Raising a lower bound a few operators at a time: one B=C bond and one empty orbital of the molecule CB=CCl, in a state of higher spin

The molecule C₂H₄BCl (SMILES CB=CCl, with its heavy atoms numbered from the left). Its heavy atoms lie in the xy plane. Bond lengths in Å: B–C3 1.39. We keep 4 electrons in 5 atom-centred combinations of RHF/6-31G orbitals, and freeze the other 34. They are 1 = sp(B→C3), 2 = sp(C3→B), 3 = pz(B), 4 = pz(C3), 5 = p(B).

Let a_p and b_p remove an up and a down electron from orbital p, and E_pq = a_p†a_q + b_p†b_q. Then H = Σ h_pq E_pq + ½ Σ (pq|rs) (E_pq E_rs − δ_qr E_ps) is defined by these rounded integrals, with h_pq = h_qp and (pq|rs) = (qp|rs) = (rs|pq). Any others are set to zero. That can drop small repulsion integrals. With that and the rounding, this H is only a model of the active space. Energies are in millihartree.
h11 = −1585, h22 = −2013, h33 = −1374, h44 = −1710, h55 = −1345, h12 = −610, h15 = 9, h25 = −8, h34 = −139
(11|11) = 659, (11|22) = 518, (11|33) = 507, (11|44) = 390, (11|55) = 501, (22|22) = 878, (22|33) = 376, (22|44) = 631, (22|55) = 375, (33|33) = 497, (33|44) = 311, (33|55) = 441, (44|44) = 616, (44|55) = 304, (55|55) = 488
(12|12) = 14, (13|13) = 74, (14|14) = 6, (15|15) = 69, (23|23) = 2, (24|24) = 80, (25|25) = 2, (34|34) = 6, (35|35) = 25
(11|12) = 26, (11|34) = 2, (22|12) = 3, (22|34) = −8, (33|12) = 9, (33|34) = −3, (44|12) = −8, (44|15) = 2, (44|34) = −12, (55|12) = 7, (55|34) = −5
(12|34) = 6, (13|14) = 12, (13|23) = 5, (13|24) = 25, (14|23) = 3, (14|24) = 8, (15|25) = 2, (23|24) = 3

Here we take a higher spin than the mean field has, and keep the same orbitals and geometry.

E₀ is the lowest energy of this finite-basis H for N↑ = 3 up and N↓ = 1 down electrons. Write u_p = a_p†a_p and d_p = b_p†b_p for the occupations. ⟨H⟩ is linear in the moments, the expectation values of normal-ordered products, which make up the reduced density matrices (RDMs). As H is real, we can take the state to be real, so that a product and its adjoint have the same moment. Minimizing ⟨H⟩ over all values of the moments that meet a chosen set of necessary conditions is a semidefinite program, and gives a lower bound (the variational 2-RDM method, or bootstrap).

The N-representability conditions that we impose are:
- Sum rules: ⟨(N↑ − 3)X⟩ = ⟨(N↓ − 1)X⟩ = 0, where X is 1, a_p†a_q or b_p†b_q.
- Box bounds: a product of occupations has a moment between 0 and 1, and any other moment is within ±0.5.
- ⟨A†A⟩ ≥ 0 for each single operator A that is a product of one or two creators or annihilators.
- The square O†O has ⟨O†O⟩ ≥ 0 for every real combination O of the operators in a chosen basis, so that their moment matrix ⟨A†B⟩ is positive semidefinite. It has a block for each way of changing N↑ and N↓: a†a (with b†b and 1), a†b, b†a, aa, ba, bb, a†a†, a†b†, b†b†, a, b, a† and b†. Complete blocks give the P (pair), Q (hole pair) and G (particle–hole) conditions.

This H is small enough to diagonalize, so we do that first. To make a trial state, we take the main kets of the exact lowest state, and optimize and round their amplitudes. This trial state, which we don't normalize, gives an upper bound. In its kets, pq creates the singlet pair a_p†b_q† + a_q†b_p†, pp creates a_p†b_p†, and a lone p creates a_p†.
ψ = 500|22 4 5⟩ + 459|12 4 5⟩ + 346|11 4 5⟩ + 267|22 3 5⟩ + 212|12 3 5⟩ + 124|11 3 5⟩ − 29|45 1 2⟩ + 14|22 1 4⟩ − 14|33 4 5⟩ − 13|11 2 4⟩ − 12|15 2 3⟩ − 8|24 1 5⟩ + 7|22 1 3⟩ + 6|13 2 5⟩ − 5|11 2 3⟩ − 4|44 3 5⟩
Its energy is U ≈ −5177.733, and its correlation energy, counted from the determinant of its most occupied natural orbitals, is 13.0. The orbitals hold 0.81, 1.19, 0.18, 0.83 and 1.00 electrons, each rounded separately. By the gap we mean U minus the lower bound, and by a gain or loss a rise or fall of the lower bound. We also solve with complete blocks beforehand, and use that bound and E₀ to judge our progress and decide when to stop.

We start with the operators that act only within orbitals {1, 2, 3, 4} or {5}:
Complete blocks: a, b, a†, b†
Block a†a: all but a1†a5, a2†a5, a3†a5, a4†a5, a5†a1, a5†a2, a5†a3, a5†a4, b1†b5, b2†b5, b3†b5, b4†b5, b5†b1, b5†b2, b5†b3 and b5†b4
Block a†b: all but a1†b5, a2†b5, a3†b5, a4†b5, a5†b1, a5†b2, a5†b3 and a5†b4
Block b†a: all but b1†a5, b2†a5, b3†a5, b4†a5, b5†a1, b5†a2, b5†a3 and b5†a4
Block aa: all but a5a1, a5a2, a5a3 and a5a4
Block ba: all but b5a1, b5a2, b5a3, b5a4, b1a5, b2a5, b3a5 and b4a5
Block bb: all but b5b1, b5b2, b5b3 and b5b4
Block a†a†: all but a1†a5†, a2†a5†, a3†a5† and a4†a5†
Block a†b†: all but a1†b5†, a2†b5†, a3†b5†, a4†b5†, a5†b1†, a5†b2†, a5†b3† and a5†b4†
Block b†b†: all but b1†b5†, b2†b5†, b3†b5† and b4†b5†
The bound is then −5187.25.

At each step we look for single operators or small groups that would rule out the current minimizer, and shortlist them, mainly by cheap estimates that use ψ. We try each candidate by solving again, and keep the one that raises the bound most per operator. Those that we show or work through are picked afterwards: the winner, and a sample that favours large gains and violations. Choices are made before rounding, and ties or very near ties are broken arbitrarily. Gains, losses and computed bounds follow from the rounded gaps, so a very small gain or loss shows as zero. Moments, matrix entries, weights and other diagnostics are each rounded from unrounded values, so they can disagree in the last digits, or show as zero when small. Numbers are computed in floating point unless they are called proved. Proved bounds are rounded outwards, and the windows between them come from the printed numbers, as do percentages. By the minimizer we mean the optimal moments, taken near their analytic centre if they aren't unique.

The dual solution is a certificate: it writes ⟨H⟩ as the bound plus nonnegative terms, such as weighted squares. A term's slack is its value in ψ, so the slacks add up to the gap and show where the bound, or ψ, falls short. In a tight certificate, an operator's square can therefore have a large weight only if the operator nearly annihilates ψ. A certificate's split into squares isn't unique, so squares that we quote in different places can come from different splits.

Step 1. The gap is 9.52. We try 30 candidates, and show 13.
(a) The minimizer has ⟨d4b1†b5⟩ = −0.5 (0.00 in ψ; coefficient 4 in ⟨H⟩, counting every term with this moment), ⟨d4⟩ = 0.00, ⟨d5⟩ = 0.00 and ⟨d1d5⟩ = 0. For O = b1†b5 + d4,
⟨O†O⟩ = [⟨d5⟩ − ⟨d1d5⟩] + ⟨d4⟩ + 2⟨d4b1†b5⟩ = 0.00 + 0.00 − 1.00 = −1.00, against less than 0.01 in ψ.
Adding b1†b5 would constrain ⟨u4b1†b5⟩ and ⟨d4b1†b5⟩, whose box-bound terms have slack 2.0 + 2.0 = 4.0. It gains 3.95.
(b) The minimizer has ⟨d1d4⟩ = 0 and ⟨d4d5⟩ = 0. For O = b4b1 − b5b4,
⟨O†O⟩ = ⟨d1d4⟩ + ⟨d4d5⟩ + 2⟨d4b1†b5⟩ = 0.00 + 0.00 − 1.00 = −1.00, against 0 in ψ.
Adding b5b4 would constrain ⟨d4b1†b5⟩, whose box-bound term has slack 2.0. It gains 2.00.
(c) The minimizer has ⟨d4a1†a5⟩ = −0.5 (0.00 in ψ; coefficient 4 in ⟨H⟩), ⟨u5⟩ = 0.99 and ⟨u1u5⟩ = 0.41. For O = d4 + 0.6 a1†a5,
⟨O†O⟩ = ⟨d4⟩ + 0.36[⟨u5⟩ − ⟨u1u5⟩] + 1.2⟨d4a1†a5⟩ = 0.00 + 0.21 − 0.60 = −0.39, against 0.21 in ψ.
Adding a1†a5 would constrain ⟨d4a1†a5⟩ and ⟨u4a1†a5⟩, whose box-bound terms have slack 2.0 + 1.9 = 3.9. It gains 3.22.
Gains from other candidates: a1†a5, a5†a1 and b1†b5 → 8.92; a4†a5 → 1.35; a5†a1 → 3.94; a5†a4 → 1.80; b5†b1 → 3.11; b5†b3 → 0.00; a5†b4 → 2.00; b5a4 → 1.91; b4a5 → 2.00; b5b2 → 0.00.
We keep b1†b5, which moves an electron from p(B) to sp(B→C3). The new certificate has b1†b5 in the square of b1†b5 − 0.21 b2†b1 − 0.19 d5 + 0.11 d4 + …, with weight 18, and its cross terms with b1†b5 supply all of the coefficient 4 of ⟨d4b1†b5⟩ in ⟨H⟩.

Step 2. The gap is 5.57. We try 25 candidates, and show 11.
Terms with most slack, taking at most one from each block: 4.0(0.5 + ⟨d4a1†a5⟩) has 2.0; 4.0(0.5 + ⟨u4a1†a5⟩) has 1.9.
(a) The minimizer has ⟨u4a1†a5⟩ = −0.5 (−0.01 in ψ; coefficient 4 in ⟨H⟩), ⟨u1⟩ = 0.41, ⟨u4⟩ = 0.83, ⟨u5⟩ = 0.99, ⟨u1u4⟩ = 0.35, ⟨u4u5⟩ = 0.82 and ⟨a1†a5⟩ = −0.06. For O = a4†a5† − 0.9 a1†a4†,
⟨O†O⟩ = [1 − ⟨u4⟩ − ⟨u5⟩ + ⟨u4u5⟩] + 0.81[1 − ⟨u1⟩ − ⟨u4⟩ + ⟨u1u4⟩] − 1.8[⟨a1†a5⟩ − ⟨u4a1†a5⟩] = 0.00 + 0.09 − 0.79 = −0.70, against 0.10 in ψ.
Adding a4†a5† would constrain ⟨u4a1†a5⟩, whose box-bound term has slack 1.9. It gains 1.73.
(b) The minimizer has ⟨d4a1†a5⟩ = −0.5 (0.00 in ψ; coefficient 4 in ⟨H⟩), ⟨d4⟩ = 0.00 and ⟨u1u5⟩ = 0.41. For O = a5†a1 + d4,
⟨O†O⟩ = [⟨u1⟩ − ⟨u1u5⟩] + ⟨d4⟩ + 2⟨d4a1†a5⟩ = 0.00 + 0.00 − 1.00 = −1.00, against less than 0.01 in ψ.
Adding a5†a1 would constrain ⟨d4a1†a5⟩ and ⟨u4a1†a5⟩, whose box-bound terms have slack 2.0 + 1.9 = 3.9. It gains 3.94.
Gains from other candidates: a1†a5 → 3.27; a4†a5 → 1.35; a5†a4 → 1.79; a5†b3 → 0.00; a5†b4 → 2.00; a5a2 → 0.00; a5a4 → 0.12; b4a5 → 2.00; a5†b1† → 0.00.
We keep a5†a1, which moves an electron from sp(B→C3) to p(B).

Step 3. The gap is 1.626. We try 26 candidates.
Terms with most slack: the square of a1 − 0.84 a2 + 0.1 a5 with weight 53 has 0.71; the square of a5†a1 − 0.25 b2†b1 + 0.24 u2 − 0.23 d1 + … with weight 79 has 0.31.
The off-diagonal moments that lower the minimizer's energy most, relative to ψ, are ⟨a1†a5⟩ = −0.06 (−0.02 in ψ; coefficient 18 in ⟨H⟩), ⟨a1†b5†b1a5⟩ = −0.021 (−0.016 in ψ; coefficient 138 in ⟨H⟩), ⟨a2†a5⟩ = 0.05 (0.01 in ψ; coefficient −16 in ⟨H⟩) and ⟨a2†b4†b2a4⟩ = −0.0118 (−0.0101 in ψ; coefficient 160 in ⟨H⟩).
As a check, we then solve for each operator not yet in block a†a, with these gains: a1†a5 → 1.030; a2†a5 → 0.510; a3†a5 → 0.000; a4†a5 → 0.000; a5†a2 → 0.389; a5†a3 → 0.000; a5†a4 → 0.000; b2†b5 → 0.034; b3†b5 → 0.000; b4†b5 → 0.000; b5†b1 → 0.120; b5†b2 → 0.026; b5†b3 → 0.000; b5†b4 → 0.000.
And for each not yet in block a†b: a1†b5 → 0.007; a2†b5 → 0.025; a3†b5 → 0.000; a4†b5 → 0.035; a5†b1 → 0.015; a5†b2 → 0.000; a5†b3 → 0.000; a5†b4 → 0.000.
And for each not yet in block ba: b5a1 → 0.013; b5a2 → 0.000; b5a3 → 0.019; b5a4 → 0.000; b1a5 → 0.005; b2a5 → 0.000; b3a5 → 0.000; b4a5 → 0.000.
The same check in block a†b† gives only gains that round to zero.
The best of these is also the best of our candidates. We keep a1†a5, which moves an electron from p(B) to sp(B→C3).

If a square averages to −v at the minimizer, forcing it up to zero should raise the bound by about kv²/2, where k is its stiffness. A new operator often gains more than that, since it allows other squares too. One extra solve gives the stiffness of every square: 1/k = gᵀ(∇²Φ)⁻¹g, where g is the gradient of that average with respect to the independent moments, and Φ = −μ Σ log det is the interior-point solver's barrier, summed over the blocks and scalar inequalities, at the central path's point with μ = gap/200. These estimates can be a poor guide, so we leave them out at steps where box bounds account for much of the gap, and out of a step's table, or its set of worked examples, if that has an estimate far above the gap.

Step 4. The gap is 0.596. We try 27 candidates, and show 12.
Terms with most slack: the square of u2 + 0.94 u1 − 0.63 d5 − 1.44 + … with weight 374 has 0.17; the square of b1a2 − 0.98 b2a1 + 0.45 b3a4 − 0.32 b5a5 + … with weight 127 has 0.08; the square of b5 + 0.42 b1 − 0.33 b2 with weight 25 has 0.06.
(a) The minimizer has ⟨d3a2†a5⟩ = 0.0046 (0.000 in ψ; coefficient 0 in ⟨H⟩), ⟨u2⟩ = 0.589, ⟨d3⟩ = 0.0005 and ⟨u2u5⟩ = 0.587. For O = d3 − 0.8 a5†a2,
⟨O†O⟩ = ⟨d3⟩ + 0.64[⟨u2⟩ − ⟨u2u5⟩] − 1.6⟨d3a2†a5⟩ = 0.0005 + 0.0013 − 0.0074 = −0.0056, against 0.0012 in ψ.
Adding a5†a2 would give the enlarged matrix the lowest eigenvalue −0.019, whose eigenvector's square has stiffness 0.034, which suggests a gain of less than 0.001. It gains 0.030.
(b) The minimizer has ⟨a3†b5†b1a4⟩ = 0.016 (0.000 in ψ; coefficient 0 in ⟨H⟩), ⟨u3d5⟩ = 0.000, ⟨u4d1⟩ = 0.342, ⟨u4d2⟩ = 0.481, ⟨u4b1†b2⟩ = 0.403 and ⟨a3†b5†b2a4⟩ = 0. For O = b5a3 − 0.7 b1a4 + 0.6 b2a4,
⟨O†O⟩ = ⟨u3d5⟩ + 0.49⟨u4d1⟩ + 0.36⟨u4d2⟩ − 1.4⟨a3†b5†b1a4⟩ + 1.2⟨a3†b5†b2a4⟩ − 0.84⟨u4b1†b2⟩ = 0.000 + 0.168 + 0.173 − 0.022 + 0.000 − 0.339 = −0.020, against 0.0021 in ψ.
Adding b5a3 would give eigenvalue −0.014 and stiffness 0.063, so we expect less than 0.001. It gains 0.005.
(c) The minimizer has ⟨d3b2†b5⟩ = −0.0013 (0.0000 in ψ; coefficient 0 in ⟨H⟩), ⟨d4b2†b5⟩ = −0.0013 (0.0000 in ψ; coefficient 0 in ⟨H⟩), ⟨d4⟩ = 0.0008, ⟨d5⟩ = 0.0013, ⟨d2d5⟩ = 0 and ⟨d3d4⟩ = 0. For O = b2†b5 + d3 + 0.8 d4,
⟨O†O⟩ = [⟨d5⟩ − ⟨d2d5⟩] + ⟨d3⟩ + 0.64⟨d4⟩ + 2⟨d3b2†b5⟩ + 1.6⟨d4b2†b5⟩ + 1.6⟨d3d4⟩ = 0.0013 + 0.0005 + 0.0005 − 0.0026 − 0.0021 + 0.0000 = −0.0024, against 0.0016 in ψ.
Adding b2†b5 would give eigenvalue −0.0055 and stiffness 0.049, so we expect less than 0.001. It gains 0.056.
Gains from other candidates: a2†a5 → 0.026; a5†a3 → 0.000; b5†b1 → 0.028; a4†b5 → 0.020; a5a3 and a5a4 → 0.000; b1a5 → 0.007; b5b1 → 0.028; a1†a5† → 0.037; a4†a5† → 0.001.
We keep b2†b5, which moves an electron from p(B) to sp(C3→B). The new certificate has b2†b5 in the square of b2†b5 + 0.84 b1†b5 + 0.17 a5†a1 + 0.08 b2†b1 + …, with weight 93, and its cross terms with b2†b5 supply 15 of the coefficient 18 of ⟨b1†b5⟩ in ⟨H⟩.

Step 5. The gap is 0.540. We try 27 candidates, and show 11.
(a) The minimizer has ⟨a3†b5†b1a4⟩ = 0.014 (0.000 in ψ; coefficient 0 in ⟨H⟩) and ⟨a3†b5†b2a4⟩ = −0.006 (0.000 in ψ; coefficient 0 in ⟨H⟩). For A = a4†b5, B = a3†b1 and C = a3†b2,
⟨A†A⟩ = ⟨d5⟩ − ⟨u4d5⟩ = 0
⟨A†B⟩ = −⟨a3†b5†b1a4⟩ = −0.014, ⟨B†B⟩ = ⟨d1⟩ − ⟨u3d1⟩ = 0.341
⟨A†C⟩ = −⟨a3†b5†b2a4⟩ = 0.006, ⟨B†C⟩ = ⟨b1†b2⟩ − ⟨u3b1†b2⟩ = 0.403, ⟨C†C⟩ = ⟨d2⟩ − ⟨u3d2⟩ = 0.481
So O = A + 0.7B − 0.6C has ⟨O†O⟩ = −0.025, against 0.0021 in ψ.
Adding a4†b5 would give eigenvalue −0.016 and stiffness 10, so we expect 0.001. It gains 0.016.
(b) The minimizer has ⟨a2†a5⟩ = 0.023 (0.014 in ψ; coefficient −16 in ⟨H⟩). For A = a1†a2† and B = a1†a5†,
⟨A†A⟩ = 1 − ⟨u1⟩ − ⟨u2⟩ + ⟨u1u2⟩ = 0.0003
⟨A†B⟩ = −⟨a2†a5⟩ + ⟨u1a2†a5⟩ = −0.0036, ⟨B†B⟩ = 1 − ⟨u1⟩ − ⟨u5⟩ + ⟨u1u5⟩ = 0.0006
So O = A + B has ⟨O†O⟩ = −0.0063, against 0.00022 in ψ.
Adding a1†a5† would give eigenvalue −0.0031 and stiffness 8.1, so we expect less than 0.001. It gains 0.039.
Gains from other candidates: a2†a5 → 0.028; a5†a2 → 0.032; b5†b1 → 0.013; b5†b1 and b5†b2 → 0.043; a5a3 and a5a4 → 0.000; b5a1 → 0.015; b5a2 → 0.013; b5b1 → 0.009; b5b2 → 0.008.
We keep a1†a5†, which puts a pair into sp(B→C3) and p(B). The new certificate has a1†a5† in the square of a1†a2† + 0.66 a1†a5†, with weight 12, and its cross terms with a1†a5† supply −16 of the coefficient −16 of ⟨a2†a5⟩ in ⟨H⟩.

Step 6. The gap is 0.501. We try 27 candidates, and show 11.
(a) The minimizer has ⟨a3†b5†b1a4⟩ = 0.013 (0.000 in ψ; coefficient 0 in ⟨H⟩) and ⟨a3†b5†b2a4⟩ = −0.005 (0.000 in ψ; coefficient 0 in ⟨H⟩). For A = a4†a3, B = b5†b1, C = b5†b2 and D = u4,
⟨A†A⟩ = ⟨u3⟩ − ⟨u3u4⟩ = 0.175
⟨A†B⟩ = ⟨a3†b5†b1a4⟩ = 0.013, ⟨B†B⟩ = ⟨d1⟩ − ⟨d1d5⟩ = 0.395
⟨A†C⟩ = ⟨a3†b5†b2a4⟩ = −0.005, ⟨B†C⟩ = ⟨b1†b2⟩ − ⟨d5b1†b2⟩ = 0.483, ⟨C†C⟩ = ⟨d2⟩ − ⟨d2d5⟩ = 0.602
⟨A†D⟩ = ⟨a3†a4⟩ = 0.376, ⟨B†D⟩ = ⟨u4b1†b5⟩ = −0.006, ⟨C†D⟩ = ⟨u4b2†b5⟩ = 0.004, ⟨D†D⟩ = ⟨u4⟩ = 0.825
So O = A − 0.8B + 0.7C − 0.5D has ⟨O†O⟩ = −0.023, against 0.011 in ψ.
Adding b5†b1 and b5†b2 would give eigenvalue −0.020 and stiffness 65, so we expect 0.013. They gain 0.050, and separately they gain 0.019 and 0.013.
(b) The minimizer has ⟨a3†b5†b1a4⟩ = 0.013 (0.000 in ψ; coefficient 0 in ⟨H⟩) and ⟨a3†b5†b2a4⟩ = −0.005 (0.000 in ψ; coefficient 0 in ⟨H⟩). For A = a4†b5, B = a3†b1 and C = a3†b2,
⟨A†A⟩ = ⟨d5⟩ − ⟨u4d5⟩ = 0
⟨A†B⟩ = −⟨a3†b5†b1a4⟩ = −0.013, ⟨B†B⟩ = ⟨d1⟩ − ⟨u3d1⟩ = 0.341
⟨A†C⟩ = −⟨a3†b5†b2a4⟩ = 0.005, ⟨B†C⟩ = ⟨b1†b2⟩ − ⟨u3b1†b2⟩ = 0.403, ⟨C†C⟩ = ⟨d2⟩ − ⟨u3d2⟩ = 0.481
So O = A + 0.7B − 0.6C has ⟨O†O⟩ = −0.022, against 0.0021 in ψ.
Adding a4†b5 would give eigenvalue −0.014 and stiffness 7.5, so we expect 0.001. It gains 0.015.
Gains from other candidates: a5†a2 → 0.000; b5†b1 → 0.019; a5†b1 → 0.000; a5†b2 → 0.000; a5a3 and a5a4 → 0.000; b5a1 → 0.013; b5a3 → 0.010; b5b1 → 0.008; b5b2 → 0.010.
We keep b5†b1 and b5†b2. The operator b5†b2 − 1.2 b5†b1 takes an electron from the antibonding combination of sp(C3→B) and sp(B→C3), φ2 − 1.2φ1 (where φ_p is orbital p), which holds only 0.004 down electrons. So its square averages to only 0.011 in ψ, against 0.60 for b5†b2 alone.

Step 7. The gap is 0.451. We try 26 candidates, and show 8.
Slack in each block or other part of the certificate, leaving out any that rounds to zero: single operators 0.014, a†a 0.235, a†b 0.009, b†a 0.031, ba 0.092, a†a† 0.055, a†b† 0.015.
(a) The minimizer has ⟨u3a2†a5⟩ = 0.010 (0.002 in ψ; coefficient 0 in ⟨H⟩) and ⟨a2†a3†a5a4⟩ = 0 (−0.005 in ψ; coefficient 0 in ⟨H⟩). For A = a5†a2, B = u3 and C = a3†a4,
⟨A†A⟩ = ⟨u2⟩ − ⟨u2u5⟩ = 0.002
⟨A†B⟩ = ⟨u3a2†a5⟩ = 0.0104, ⟨B†B⟩ = ⟨u3⟩ = 0.177
⟨A†C⟩ = −⟨a2†a3†a5a4⟩ = 0, ⟨B†C⟩ = ⟨a3†a4⟩ = 0.376, ⟨C†C⟩ = ⟨u4⟩ − ⟨u3u4⟩ = 0.823
So O = A − 0.8B + 0.4C has ⟨O†O⟩ = −0.010, against 0.0052 in ψ.
Adding a5†a2 would give eigenvalue −0.017 and stiffness 0.026, so we expect less than 0.001. It gains 0.022.
(b) The minimizer has ⟨a2†a5⟩ = 0.020 (0.014 in ψ; coefficient −16 in ⟨H⟩) and ⟨a2†b1†b2a5⟩ = 0 (0.007 in ψ; coefficient 0 in ⟨H⟩). For A = a5†b2†, B = a2†b2† and C = a2†b1†,
⟨A†A⟩ = 1 − ⟨u5⟩ − ⟨d2⟩ + ⟨u5d2⟩ = 0.002
⟨A†B⟩ = −⟨a2†a5⟩ + ⟨d2a2†a5⟩ = −0.016, ⟨B†B⟩ = 1 − ⟨u2⟩ − ⟨d2⟩ + ⟨u2d2⟩ = 0.140
⟨A†C⟩ = ⟨a2†b1†b2a5⟩ = 0, ⟨B†C⟩ = −⟨b1†b2⟩ + ⟨u2b1†b2⟩ = −0.194, ⟨C†C⟩ = 1 − ⟨u2⟩ − ⟨d1⟩ + ⟨u2d1⟩ = 0.272
So O = A + 0.8B + 0.6C has ⟨O†O⟩ = −0.022, against 0.0026 in ψ.
Adding a5†b2† would give eigenvalue −0.012 and stiffness 0.021, so we expect less than 0.001. It gains 0.000.
Gains from other candidates: a2†a5 → 0.000; a4†b5 → 0.003; b2†a5 → 0.000; b1a5 → 0.000; b5b1 → 0.003; a4†a5† → 0.000.
We keep a5†a2, which moves an electron from sp(C3→B) to p(B).

Step 8. The gap is 0.429. We try 24 candidates.
Terms with most slack: the square of u2 + 0.72 u1 − 0.59 d5 − 1.13 + … with weight 421 has 0.14; the square of b2a1 − 0.97 b1a2 − 0.37 b3a4 + 0.23 b3a3 + … with weight 126 has 0.08.
As a check, we then solve for each operator not yet in block a†a, with these gains: a2†a5 → 0.007; a3†a5 → 0.000; a4†a5 → 0.000; a5†a3 → 0.001; a5†a4 → 0.001; b3†b5 → 0.000; b4†b5 → 0.000; b5†b3 → 0.000; b5†b4 → 0.000.
And for each not yet in block a†b: a1†b5 → 0.002; a2†b5 → 0.002; a3†b5 → 0.001; a4†b5 → 0.003; a5†b1 → 0.000; a5†b2 → 0.000; a5†b3 → 0.000; a5†b4 → 0.005.
And for each not yet in block ba: b5a1 → 0.011; b5a2 → 0.003; b5a3 → 0.000; b5a4 → 0.000; b1a5 → 0.135; b2a5 → 0.153; b3a5 → 0.000; b4a5 → 0.000.
And for each not yet in block bb: b5b1 → 0.004; b5b2 → 0.004; b5b3 → 0.000; b5b4 → 0.002.
And for each not yet in block a†a†: a2†a5† → 0.001; a3†a5† → 0.001; a4†a5† → 0.002.
The same check in block a†b† gives only gains that round to zero.
The best of these is also the best of our candidates. We keep b2a5, which takes a pair from sp(C3→B) and p(B). The new certificate has b2a5 in the square of b2a1 − 0.5 b1a2 − 0.42 b2a2 + 0.03 b2a5 + …, with weight 365.

With 9 operators added, the bound is −5178.009 and the gap is 0.276. We stop here, because little is left to gain in this way.

To judge what completing one block would gain, we can add up kv²/2 over the negative eigenvectors that it would have at the last minimizer:
block | lowest eigenvalue | Σ kv²/2 | gain
a†a | −0.012 | 0.020 | 0.083
a†b | −0.012 | <0.001 | 0.150
b†a | −0.00011 | <0.001 | 0.000
aa | 0.0005 | 0 | 0.000
ba | −0.0039 | <0.001 | 0.161
bb | −0.00080 | 0.034 | 0.012
a†a† | −0.0058 | 0.005 | 0.013
a†b† | −0.012 | <0.001 | 0.082
b†b† | 0.0022 | 0 | 0.000
Completing every block, which gives all of P, Q and G, would leave a gap of 0.060. Adding the T1 and T2 conditions as well, ⟨O†O + OO†⟩ ≥ 0 for every cubic O, would leave 0.005.

To see which of the first 7 choices still matter, we take each out of the final basis in turn:
operators | gain when added | loss if removed now
b1†b5 | 3.95 | 0.103
a5†a1 | 3.94 | 0.930
a1†a5 | 1.030 | 0.254
b2†b5 | 0.056 | 0.041
a1†a5† | 0.039 | 0.000
b5†b1, b5†b2 | 0.050 | 0.061
a5†a2 | 0.022 | 0.175

The sum-of-squares certificate for the conditions that we chose, rounded to rational numbers and verified in exact arithmetic, proves E₀ ≥ −5178.009. These are some of its main squares:
weight | operator | slack
381 | u2 − 0.57 d5 + 0.47 u4 − 0.88 + … | 0.051
375 | b2a1 − 0.5 b1a2 − 0.43 b2a2 − 0.16 b5a5 + … | 0.017
342 | a1†b1 + 0.59 a2†b2 + 0.42 a2†b1 − 0.23 a3†b3 + … | 0.004
232 | b2†b1 − 0.98 d2 + 0.94 u1 + 0.66 d1 + … | 0.053
170 | b2†a1 + 0.74 b1†a1 − 0.71 b2†a2 − 0.65 b1†a2 + … | 0.020
158 | a2†b2† + 0.72 a2†b1† + 0.68 a1†b2† + 0.6 a1†b1† + … | 0.007
The operator b2a1 − 0.8 b2a2 takes an electron from the antibonding combination of sp(B→C3) and sp(C3→B), φ1 − 0.8φ2, which holds only 0.006 up electrons. So its square averages to only 0.0050 in ψ, against 0.27 for b2a1 alone.
The operator a1†b1 + 1.2 a2†b1 puts an electron into the bonding combination of sp(B→C3) and sp(C3→B), φ1 + 1.2φ2, which already holds 1.00 up electrons. So its square averages to only 0.0041 in ψ, against 0.26 for a1†b1 alone.
The operator b2†b1 − 0.8 d2 takes an electron from the antibonding combination of sp(B→C3) and sp(C3→B), φ1 − 0.8φ2, which holds only 0.004 down electrons. So its square averages to only 0.0069 in ψ, against 0.40 for b2†b1 alone.

With the trial state, we have proved −5178.009 ≤ E₀ ≤ −5177.733, a window of 0.276, or 2.1% of ψ's correlation energy. Our earlier diagonalization gave E₀ ≈ −5177.738, so the lower bound is off by 0.271 and the upper by 0.005.